Three strictly correlated electrons in a nanocrystal of 9 cubes

In continuous space, the density ρ is constant on unit cubes, listed with their lowest corners: A (2,0,0) 0.4, B (0,1,0) 0.45, C (1,1,0) 0.2, D (2,1,0) 0.5, E (1,1,1) 0.1, F (2,1,1) 0.15, G (3,1,1) 0.55, H (1,2,1) 0.2, J (2,2,1) 0.45. Pairs at distance d repel with w = 1/d. V is the least mean repulsion of any plan, a joint distribution of the 3 positions with density ρ.

Bounds on V are rounded outwards (lower ones down, upper ones up). Gaps come from the printed numbers.

With ∫rρ = (6.65, 4.75, 2.95) and ∫r²ρ = 30.30, the mean d² of a pair is at most (30.30 − 75.49/3) ≈ 5.14, which would need a fixed centre of mass. As w is falling and convex in d², V ≥ 1.323.

A plan on cell centres becomes a continuous one, with the same distances, when all particles slide together across their cells. This one gives V ≤ 1.656:
probability | cells | d² | repulsion, rounded
0.15 | ABF | 5, 2, 5 | 0.4472 + 0.7071 + 0.4472 = 1.6015
0.1 | ABJ | 5, 5, 6 | 0.4472 + 0.4472 + 0.4082 = 1.3026
0.1 | ACJ | 2, 5, 3 | 0.7071 + 0.4472 + 0.5774 = 1.7317
0.05 | AGJ | 3, 5, 2 | 0.5774 + 0.4472 + 0.7071 = 1.7317
0.1 | BDG | 4, 10, 2 | 0.5000 + 0.3162 + 0.7071 = 1.5233
0.1 | BDJ | 4, 6, 2 | 0.5000 + 0.4082 + 0.7071 = 1.6153
0.1 | CGJ | 5, 3, 2 | 0.4472 + 0.5774 + 0.7071 = 1.7317
0.1 | DEG | 2, 2, 4 | 0.7071 + 0.7071 + 0.5000 = 1.9142
0.2 | DGH | 2, 3, 5 | 0.7071 + 0.5774 + 0.4472 = 1.7317

For a lower bound, take any plan and round each coordinate up or down at random, independently and without bias, to a mesh of spacing h. That adds a variance of h²/6 on average, so if w″ ≤ κ the repulsion rises by at most κh²/6 for each pair and axis, or 3κh²/2 in all. Lowering 1/d to (3c² − d²)/(2c³) for d < c makes κ = 2/c³. Whatever the plan, each cell's weight goes equally to its corners, giving node occupations m. So for any potential u on the nodes, the rounded plan costs at least the mesh bound, Σmu + min(repulsion − Σu), minimized over all their configurations. For h = 1 and c = 2.4, with an optimal u rounded:
y = 0, z = 0, x = 2, 3: m = 0.05, 0.05; u = 0.128, 0.08
y = 1, z = 0, x = 0, 1, 2, 3: m = 0.05625, 0.08125, 0.1375, 0.1125; u = 0, 0.173, 0.297, 0.246
y = 2, z = 0, x = 0, 1, 2, 3: m = 0.05625, 0.08125, 0.0875, 0.0625; u = 0.001, 0.198, 0.313, 0.263
y = 0, z = 1, x = 2, 3: m = 0.05, 0.05; u = 0.192, 0.153
y = 1, z = 1, x = 0, 1, 2, 3, 4: m = 0.05625, 0.09375, 0.16875, 0.2, 0.06875; u = 0.033, 0.254, 0.403, 0.335, 0.127
y = 2, z = 1, x = 0, 1, 2, 3, 4: m = 0.05625, 0.11875, 0.2, 0.20625, 0.06875; u = 0.033, 0.27, 0.422, 0.354, 0.14
y = 3, z = 1, x = 1, 2, 3: m = 0.025, 0.08125, 0.05625; u = 0.126, 0.234, 0.191
y = 1, z = 2, x = 1, 2, 3, 4: m = 0.0125, 0.03125, 0.0875, 0.06875; u = 0.166, 0.278, 0.247, 0.08
y = 2, z = 2, x = 1, 2, 3, 4: m = 0.0375, 0.1125, 0.14375, 0.06875; u = 0.179, 0.312, 0.263, 0.083
y = 3, z = 2, x = 1, 2, 3: m = 0.025, 0.08125, 0.05625; u = 0.071, 0.161, 0.115
Rounded down, Σmu is 0.7179 and the minimum is 0.5154, with particles at (2, 1, 0), (2, 1, 1) and (3, 3, 2).

Finer meshes, with upper bounds from sliding plans across cells of side h (the best of which stands for V in gap/V), give
h | nodes | c | mesh bound | 3κh²/2, rounded up | V ≥ | V ≤ | gap/V | time
1 | 36 | 2.4 | 1.233 | 0.218 | 1.015 | 1.656 | 44% | 0.02 s
1/2 | 159 | 2.1 | 1.353 | 0.081 | 1.272 | 1.479 | 14% | 0.4 s
1/3 | 424 | 1.9 | 1.395 | 0.049 | 1.346 | 1.456 | 7.6% | 7 s

Averages over the finest plan (uncertified):
one electron in | the others' centre | nearest neighbour
A, around (2.5, 0.5, 0.5) | (2.2, 2.0, 1.1) | 1.9
B, around (0.5, 1.5, 0.5) | (2.7, 1.6, 1.1) | 2.2
C, around (1.5, 1.5, 0.5) | (2.8, 1.6, 1.2) | 1.9
D, around (2.5, 1.5, 0.5) | (2.0, 1.7, 1.3) | 1.7
E, around (1.5, 1.5, 1.5) | (2.9, 1.6, 0.8) | 1.8
F, around (2.5, 1.5, 1.5) | (1.8, 1.6, 0.5) | 1.7
G, around (3.5, 1.5, 1.5) | (1.8, 1.6, 0.8) | 1.8
H, around (1.5, 2.5, 1.5) | (2.8, 1.2, 0.9) | 2.0
J, around (2.5, 2.5, 1.5) | (2.0, 1.2, 0.7) | 1.8